Choosing moments to bound the energy of a C₁₂H₁₂ hydrocarbon with one hexagon in the Hubbard model

The molecule is C₁₂H₁₂, with the SMILES C=CC(=C)C1=CC(=C)C=CC1=C. Its 12 carbons, numbered in that order, have one π orbital each, and the 12 bonds are 1–2–3–4, 5–6–7–8, 9–10–11–12, 3–5, 5–11 and 7–9. The Hamiltonian is H = −Σ tᵢⱼhᵢⱼ + U Σ nᵢ↑nᵢ↓, where hᵢⱼ = Σσ (c†ᵢσ cⱼσ + h.c.) hops along a bond. The hopping tᵢⱼ is 0.9 on 2–3, 3–5, 5–11, 6–7, 7–9 and 10–11, and 1.1 on the other bonds, with U = 2.

E₀ is the lowest energy of this finite lattice model with 12 π electrons. Which of 12 families of constraints raise a lower bound on it most cheaply?

Bounds are rounded outwards (lower ones down, upper ones up), and in the table of candidates, shares between 1.5% and 2% are rounded down. Unless stated otherwise, gaps and percentages come from the printed numbers.

The Hückel levels are ±2.258, ±1.753, ±1.441, ±1.100, ±0.709 and ±0.398, so 12 free electrons close a shell below a gap of 0.796, at a total of −15.32. With the interaction, the best determinant found, which breaks spin symmetry with |n↑ − n↓| up to 0.53, gives E₀ ≤ −9.376, and a Lanczos vector of spin 0 over 853,776 determinants gives E₀ ≤ −10.339. Their difference, 0.963, serves as the correlation energy.

A ground state makes the matrix ⟨A†B⟩ positive semidefinite for A, B in any list of operators, and has ⟨A†(Σnᵢ − 12)⟩ = 0, so the least ⟨H⟩ under these conditions is a lower bound. The first list has 1, cᵢσ, nᵢ, nᵢ↑nᵢ↓, cᵢ↑cᵢ↓, the spins Sᵢ and their adjoints. Averaging over spin rotations and particle–hole conjugation leaves 312 unknown moments, and the bound is −15.320, which up to rounding is no better than dropping the interaction. No state has the optimal moments found. They make atom 2 empty, single and double with probabilities p₀ = 0.000, p₁ = 1.000 and p₂ = 0.000, for which Cauchy–Schwarz limits √(⟨h₁₂⟩² + ⟨h₂₃⟩²) to √(8p₁)(√p₀ + √p₂) = 0.00, yet they have √(1.865² + 0.710²) = 2.00.

At atom 3 the equations of motion are
  [c₃↑, H] = −0.9c₂↑ − 1.1c₄↑ − 0.9c₅↑ + 2n₃↓c₃↑,
  [n₃↓c₃↑, H] = 2n₃↓c₃↑ − 0.9(n₃↓c₂↑ − S⁻₃c₂↓ + c†₂↓c₃↑c₃↓) − 1.1(n₃↓c₄↑ − S⁻₃c₄↓ + c†₄↓c₃↑c₃↓) − 0.9(n₃↓c₅↑ − S⁻₃c₅↓ + c†₅↓c₃↑c₃↓).
They suggest some of these 12 candidates, each taken together with adjoints, spin-rotated images and i ↔ j:
- Hubbard operators: nᵢ↓cᵢ↑ on the 12 atoms
- singlet pairs: cᵢ↑cⱼ↓ − cᵢ↓cⱼ↑ on the 12 bonds
- triplet pairs: cᵢ↑cⱼ↑ on the 12 bonds
- spin-dressed electrons: Sᶻᵢcⱼ↑ + S⁻ᵢcⱼ↓ on the 12 bonds
- charge-dressed electrons: nᵢcⱼ↑ on the 12 bonds
- pair-dressed holes: c†ⱼ↓cᵢ↑cᵢ↓ on the 12 bonds
- spin twists: Sᵢ×Sⱼ on the 12 bonds
- spin-dressed Hubbard operators: Sᶻᵢ(nⱼ↓ − ½)cⱼ↑ + S⁻ᵢ(nⱼ↑ − ½)cⱼ↓ on the 12 bonds
- distant pair dressings: c†ₖ↓cᵢ↑cᵢ↓ on the 16 pairs i, k two bonds apart
- distant hops: c†ᵢσ cₖσ′ on the 16 pairs i, k two bonds apart
- two-site density matrices: ρ ⪰ 0 on the 12 bonds
- three-site density matrices: ρ ⪰ 0 on the 16 connected triples

Each round tries every candidate left. The table gives the share of the remaining gap that it closes, and in brackets the moments that it adds. Of those that close at least 2% and a third of the round's largest share, the best per added moment is kept. A row ends when its family is kept. We stop after six rounds. Figures for sets whose bounds aren't printed use unrounded values.

candidate | round 1 | round 2 | round 3 | round 4 | round 5 | round 6
Hubbard operators | 92% (96) | 85% (84)
singlet pairs | 50% (66) | 22% (66) | 0% (66) | 0% (66) | 0% (66) | 0.1% (50)
triplet pairs | 0% (66) | 0% (66) | 0% (66) | 0% (66) | 0% (66) | 0% (50)
spin-dressed electrons | 0% (248) | 55% (236) | 60% (356)
charge-dressed electrons | 65% (248) | 40% (236) | 24% (356) | 18% (556) | 14% (756) | 13% (676)
pair-dressed holes | 60% (220) | 27% (220) | 14% (340) | 21% (572) | 17% (772) | 17% (676)
spin twists | 0% (66) | 9% (66) | 0% (66) | 11% (66) | 1% (50) | 0% (50)
spin-dressed Hubbard operators | 0% (280) | 20% (268) | 27% (356) | 42% (540)
distant pair dressings | 0% (416) | 1.5% (416) | 7% (576) | 7% (890) | 8% (1134) | 12% (1070)
distant hops | 0% (757) | 2% (757) | 0% (725) | 6% (671) | 0% (671) | 0% (655)
two-site density matrices | 45% (12)
three-site density matrices | 73% (588) | 51% (576) | 13% (544) | 29% (464) | 15% (400)

round | added | moments | largest block | seconds for the kept set | E₀ ≥ | gap/correlation energy
1 | two-site density matrices | 324 | 13 | 0.09 | −13.088 | 285%
2 | Hubbard operators | 408 | 24 | 0.1 | −10.753 | 43%
3 | spin-dressed electrons | 764 | 48 | 0.3 | −10.505 | 17%
4 | spin-dressed Hubbard operators | 1304 | 72 | 1 | −10.436 | 10%
5 | three-site density matrices | 1704 | 72 | 2.3 | −10.421 | 8.5%
6 | pair-dressed holes | 2380 | 96 | 6.9 | −10.407 | 7.1%

The spin-dressed electrons work together with the two-site density matrices: they raise the bound by under 0.001 in round 1, but by 1.508 in round 2. Once the Hubbard operators are in, the gain from spin-dressed electrons falls from 1.508 to 0.248. Leaving one family out of the final set multiplies its gap by 1.00 (two-site density matrices), 3.5 (Hubbard operators), 2.9 (spin-dressed electrons), 1.34 (spin-dressed Hubbard operators), 1.18 (three-site density matrices) and 1.21 (pair-dressed holes).

Here are some uncertified moments of the optima found, beside the trial state's. Spin correlations are left out where the energy needn't fix them yet.

moment | round 1 | round 2 | round 6 | trial state
⟨n₁↑n₁↓⟩ | 0.101 | 0.132 | 0.150 | 0.150
⟨n₂↑n₂↓⟩ | 0.101 | 0.155 | 0.164 | 0.164
⟨n₃↑n₃↓⟩ | 0.066 | 0.164 | 0.178 | 0.178
⟨n₄↑n₄↓⟩ | 0.066 | 0.117 | 0.146 | 0.151
⟨n₅↑n₅↓⟩ | 0.063 | 0.155 | 0.178 | 0.182
⟨h₁₂⟩ | 1.605 | 1.669 | 1.718 | 1.724
⟨h₂₃⟩ | 1.140 | 0.751 | 0.668 | 0.654
⟨h₃₄⟩ | 1.355 | 1.518 | 1.597 | 1.621
⟨h₃₅⟩ | 0.894 | 0.730 | 0.680 | 0.646
⟨h₅₆⟩ | 1.325 | 1.399 | 1.490 | 1.533
⟨S₁·S₂⟩ | – | – | −0.466 | −0.469
⟨S₂·S₃⟩ | – | – | −0.071 | −0.067
⟨S₃·S₄⟩ | – | – | −0.405 | −0.411
⟨S₃·S₅⟩ | – | – | −0.075 | −0.062

The mean occupations per one-electron orbital, each rounded on its own, are:

level | round 1 | round 2 | round 6 | trial state
−2.258 | 1.988 | 1.976 | 1.964 | 1.960
−1.753 | 1.954 | 1.962 | 1.950 | 1.946
−1.441 | 1.929 | 1.945 | 1.942 | 1.940
−1.100 | 1.998 | 1.910 | 1.930 | 1.925
−0.709 | 1.955 | 1.817 | 1.886 | 1.892
−0.398 | 1.925 | 1.623 | 1.776 | 1.845
0.398 | 0.075 | 0.377 | 0.224 | 0.155
0.709 | 0.045 | 0.183 | 0.114 | 0.108
1.100 | 0.002 | 0.090 | 0.070 | 0.075
1.441 | 0.071 | 0.055 | 0.058 | 0.060
1.753 | 0.046 | 0.038 | 0.050 | 0.054
2.258 | 0.013 | 0.024 | 0.036 | 0.041

With the multipliers checked in interval arithmetic, the families kept give −10.407 ≤ E₀ ≤ −10.339. For other values of U, here is the bracket with the first list and Hubbard operators, and the share of it that one more family closes.

U | 1 | 4 | 8 | 16
E₀ ≤ | −12.577 | −7.188 | −4.156 | −2.174
E₀ ≥ | −12.711 | −8.062 | −5.170 | −2.886
singlet pairs | 0% | 0% | 0% | 0%
triplet pairs | 0% | 0% | 0% | 0%
spin-dressed electrons | 60% | 59% | 61% | 64%
charge-dressed electrons | 28% | 22% | 22% | 19%
pair-dressed holes | 15% | 8% | 6% | 3%
spin twists | 0% | 0% | 0% | 0%
spin-dressed Hubbard operators | 27% | 33% | 55% | 66%
distant pair dressings | 12% | 3% | 1% | 0.1%
distant hops | 0% | 0% | 0% | 0%
two-site density matrices | 0% | 0% | 0% | 0%
three-site density matrices | 9% | 22% | 33% | 40%